Where Temple's bound loses for ¹A₁′, ³E′ and ¹E′ in B₃¹³⁺ (equilateral triangle, R = 0.6 bohr)

Two electrons move in the continuum around fixed nuclei: B(1), B(2) and B(3) form an equilateral triangle of side R, where R = 0.6. In atomic units Ĥ = h₁ + h₂ + 1/r₁₂, with h = −∇²/2 − 5/r_B(1) − 5/r_B(2) − 5/r_B(3). Energies omit the nuclear repulsion, 3·25/0.6 = 125. The point group is D3h, with B(1) at (0.35, 0, 0), B(2) at (−0.17, 0.30, 0) and B(3) at (−0.17, −0.30, 0). In each of the sectors ¹A₁′ (totally symmetric), ³E′ (transforming like x) and ¹E′, the levels are E₀ ≤ E₁ ≤ …, with each multiplet counted once. How is a trial function's residual spread over kinetic energy, and what does weighting it gain?

Bounds are rounded outwards (lower ones and ρ down, upper ones up), and gaps and percentages come from the printed numbers. Gaps, w and w·m are rounded up, and shares of ‖r‖² down.

Certified lower bounds on the levels of h include −33.111 (1a₁′), −25.684 (1e′), −14.112 (2a₁′), −13.425 (2e′) and −10.820 (3e′). Their sums bound the levels of Ĥ, as the repulsion is positive. Bazley's projection, 1/r₁₂ ≥ (Q r₁₂ Q)⁻¹ with Q spanned by the pairs of 37 orbitals, restores part of it:

sector | some low configurations without repulsion | Bazley's E₀ ≥ | Bazley's E₁ ≥
¹A₁′ | (1a₁′)² −66.222, (1e′)² −51.368, 1a₁′ 2a₁′ −47.223 | −63.832 | −48.867
³E′ | 1a₁′ 1e′ −58.795, 1a₁′ 2e′ −46.536, 1a₁′ 3e′ −43.931 | −57.128 | −45.117
¹E′ | 1a₁′ 1e′ −58.795, (1e′)² −51.368, 1a₁′ 2e′ −46.536 | −56.187 | −49.313

For a normalized ψ of K symmetrized correlated Gaussians, λ = ⟨Ĥ⟩ is an upper bound and r = (Ĥ − λ)ψ is the residual. If λ < ρ ≤ E₁, then (Ĥ − E₀)(Ĥ − ρ) ≥ 0, which gives Temple's E₀ ≥ λ − ‖r‖²/(ρ − λ). Even with half its kinetic energy, h is certified to stay above −46. So with T the electrons' kinetic energy and any s > 0, Ĥ + c ≥ (T + s)/2 for c = 92 + s/2. Dividing the product by Ĥ + c discounts the residual's short wavelengths, and gives the weighted bound E₀ ≥ λ − μ(ρ + c)/(ρ − λ) for a certified μ ≥ 2⟨r|(T + s)⁻¹|r⟩. Both norms are rounded up far enough to cover the rounding of λ.

Both norms come from m(t) = ⟨r|exp(−tT)|r⟩, in which kinetic energies above about 1/t are damped: ‖r‖² = m(0), and μ must be at least 2∫exp(−st)m(t)dt over t > 0. That integrand is convex, so trapezoids overestimate it, and any μ ≥ Σ w·m will do. The weight w is exp(−st) times the lengths of the intervals beside t, with 2/s for the unbounded one. Each sector's first table has m for several bases, and that sum for the largest, all rounded up. Its second compares some smaller bases' gaps with their error, estimated by the height δ of their λ above the best one.

¹A₁′ has ρ = −48.87, s = 20 and c = 102:

t | m, K = 8 | m, K = 32 | m, K = 128 | w | w·m
0 | 124 | 22.8 | 3.13 | 2.00×10⁻⁷ | 6.26×10⁻⁷
2×10⁻⁷ | not computed | not computed | 0.215 | 1.00×10⁻⁶ | 2.15×10⁻⁷
1×10⁻⁶ | not computed | not computed | 0.0685 | 4.80×10⁻⁶ | 3.29×10⁻⁷
5×10⁻⁶ | not computed | 3.19 | 0.0242 | 1.90×10⁻⁵ | 4.60×10⁻⁷
2×10⁻⁵ | 64.7 | 1.01 | 0.00877 | 9.50×10⁻⁵ | 8.34×10⁻⁷
0.0001 | 27.1 | 0.299 | 0.00273 | 0.000480 | 1.32×10⁻⁶
0.0005 | 6.28 | 0.0844 | 0.000810 | 0.00189 | 1.54×10⁻⁶
0.002 | 1.92 | 0.0273 | 0.000244 | 0.00913 | 2.23×10⁻⁶
0.01 | 0.372 | 0.00524 | 3.61×10⁻⁵ | 0.0393 | 1.42×10⁻⁶
0.05 | 0.0288 | 0.000319 | 2.14×10⁻⁶ | 0.0516 | 1.11×10⁻⁷

The sum is at most 9.09×10⁻⁶. With μ = 9.09×10⁻⁶ and λ = −63.7116598 the gap is 9.09×10⁻⁶·53.13/14.8416598 ≤ 0.0000326, against Temple's 3.13/14.8416598 ≤ 0.211. So E₀ ∈ [−63.7116924, −63.7116598].

K | λ | δ | ‖r‖² | μ | Temple gap/δ | weighted gap/δ
2 | −63.226 | 0.486 | 281 | 0.956 | 40 | 7.3
4 | −63.577 | 0.135 | 189 | 0.299 | 95 | 8.0
8 | −63.685 | 0.0267 | 124 | 0.0673 | 313 | 9.0
16 | −63.7070 | 0.00466 | 54.7 | 0.0121 | 791 | 9.3
32 | −63.71127 | 0.000390 | 22.8 | 0.00105 | 3939 | 9.6

³E′ has ρ = −45.12, s = 20 and c = 102:

t | m, K = 16 | m, K = 64 | m, K = 256 | w | w·m
0 | 78.6 | 11.2 | 2.77 | 2.00×10⁻⁷ | 5.54×10⁻⁷
2×10⁻⁷ | not computed | not computed | 0.0823 | 1.00×10⁻⁶ | 8.23×10⁻⁸
1×10⁻⁶ | not computed | not computed | 0.0205 | 4.80×10⁻⁶ | 9.84×10⁻⁸
5×10⁻⁶ | not computed | 0.810 | 0.00685 | 1.90×10⁻⁵ | 1.31×10⁻⁷
2×10⁻⁵ | 21.5 | 0.335 | 0.00307 | 9.50×10⁻⁵ | 2.92×10⁻⁷
0.0001 | 7.42 | 0.0998 | 0.00142 | 0.000480 | 6.82×10⁻⁷
0.0005 | 2.79 | 0.0318 | 0.000633 | 0.00189 | 1.20×10⁻⁶
0.002 | 0.849 | 0.0104 | 0.000238 | 0.00913 | 2.18×10⁻⁶
0.01 | 0.143 | 0.00156 | 4.05×10⁻⁵ | 0.0393 | 1.60×10⁻⁶
0.05 | 0.0157 | 0.000132 | 2.73×10⁻⁶ | 0.0516 | 1.41×10⁻⁷

The sum is at most 6.97×10⁻⁶. With μ = 6.97×10⁻⁶ and λ = −57.0972098 the gap is 6.97×10⁻⁶·56.88/11.9772098 ≤ 0.0000332, against Temple's 2.77/11.9772098 ≤ 0.232. So E₀ ∈ [−57.0972430, −57.0972098].

K | λ | δ | ‖r‖² | μ | Temple gap/δ | weighted gap/δ
4 | −56.831 | 0.266 | 242 | 0.482 | 78 | 8.8
8 | −57.032 | 0.0652 | 141 | 0.140 | 182 | 10
16 | −57.086 | 0.0112 | 78.6 | 0.0267 | 586 | 11
32 | −57.0957 | 0.00151 | 32.9 | 0.00364 | 1819 | 11
64 | −57.09708 | 0.000130 | 11.2 | 0.000374 | 7193 | 14

¹E′ has ρ = −49.32, s = 20 and c = 102:

t | m, K = 16 | m, K = 64 | m, K = 256 | w | w·m
0 | 97.8 | 14.7 | 3.16 | 2.00×10⁻⁷ | 6.32×10⁻⁷
2×10⁻⁷ | not computed | not computed | 0.236 | 1.00×10⁻⁶ | 2.36×10⁻⁷
1×10⁻⁶ | not computed | not computed | 0.0644 | 4.80×10⁻⁶ | 3.10×10⁻⁷
5×10⁻⁶ | not computed | 2.12 | 0.0188 | 1.90×10⁻⁵ | 3.58×10⁻⁷
2×10⁻⁵ | 38.7 | 0.794 | 0.00805 | 9.50×10⁻⁵ | 7.65×10⁻⁷
0.0001 | 16.9 | 0.215 | 0.00316 | 0.000480 | 1.52×10⁻⁶
0.0005 | 5.69 | 0.0590 | 0.00117 | 0.00189 | 2.22×10⁻⁶
0.002 | 1.77 | 0.0202 | 0.000384 | 0.00913 | 3.51×10⁻⁶
0.01 | 0.332 | 0.00363 | 5.54×10⁻⁵ | 0.0393 | 2.18×10⁻⁶
0.05 | 0.0283 | 0.000254 | 3.17×10⁻⁶ | 0.0516 | 1.64×10⁻⁷

The sum is at most 1.19×10⁻⁵. With μ = 1.19×10⁻⁵ and λ = −55.9787137 the gap is 1.19×10⁻⁵·52.68/6.6587137 ≤ 0.0000942, against Temple's 3.16/6.6587137 ≤ 0.475. So E₀ ∈ [−55.9788079, −55.9787137].

K | λ | δ | ‖r‖² | μ | Temple gap/δ | weighted gap/δ
4 | −55.585 | 0.394 | 263 | 0.717 | 107 | 15
8 | −55.863 | 0.116 | 190 | 0.253 | 250 | 18
16 | −55.954 | 0.0247 | 97.8 | 0.0552 | 597 | 18
32 | −55.9758 | 0.00291 | 41.0 | 0.00739 | 2117 | 20
64 | −55.97843 | 0.000284 | 14.7 | 0.000746 | 7774 | 21

At most 2.72 m(t) of ‖r‖² can lie at kinetic energies T < 1/t, so the rest lies higher. That share is shown for the largest basis, using a lower bound on its ‖r‖². The table also gives the factors by which the error and the two norms fall as K grows, and the enclosure's width relative to the ionization energy (the ion's ground energy, from a separate trial function, less this level's upper bound: −33.108 + 63.711 = 30.603 for ¹A₁′, −33.108 + 57.097 = 23.989 for ³E′, −33.108 + 55.978 = 22.870 for ¹E′).

sector | share of ‖r‖² | K | δ falls by | μ by | ‖r‖² by | width | seconds for the largest basis
¹A₁′ | 1 − 2.72·0.215/3.12 ≥ 81% at T > 5000000 | 8 → 32 | 68 | 64 | 5.4 | 0.00011% | 33
³E′ | 1 − 2.72·0.0823/2.75 ≥ 91% at T > 5000000 | 16 → 64 | 86 | 71 | 7.0 | 0.00014% | 110
¹E′ | 1 − 2.72·0.236/3.14 ≥ 79% at T > 5000000 | 16 → 64 | 87 | 74 | 6.7 | 0.00041% | 98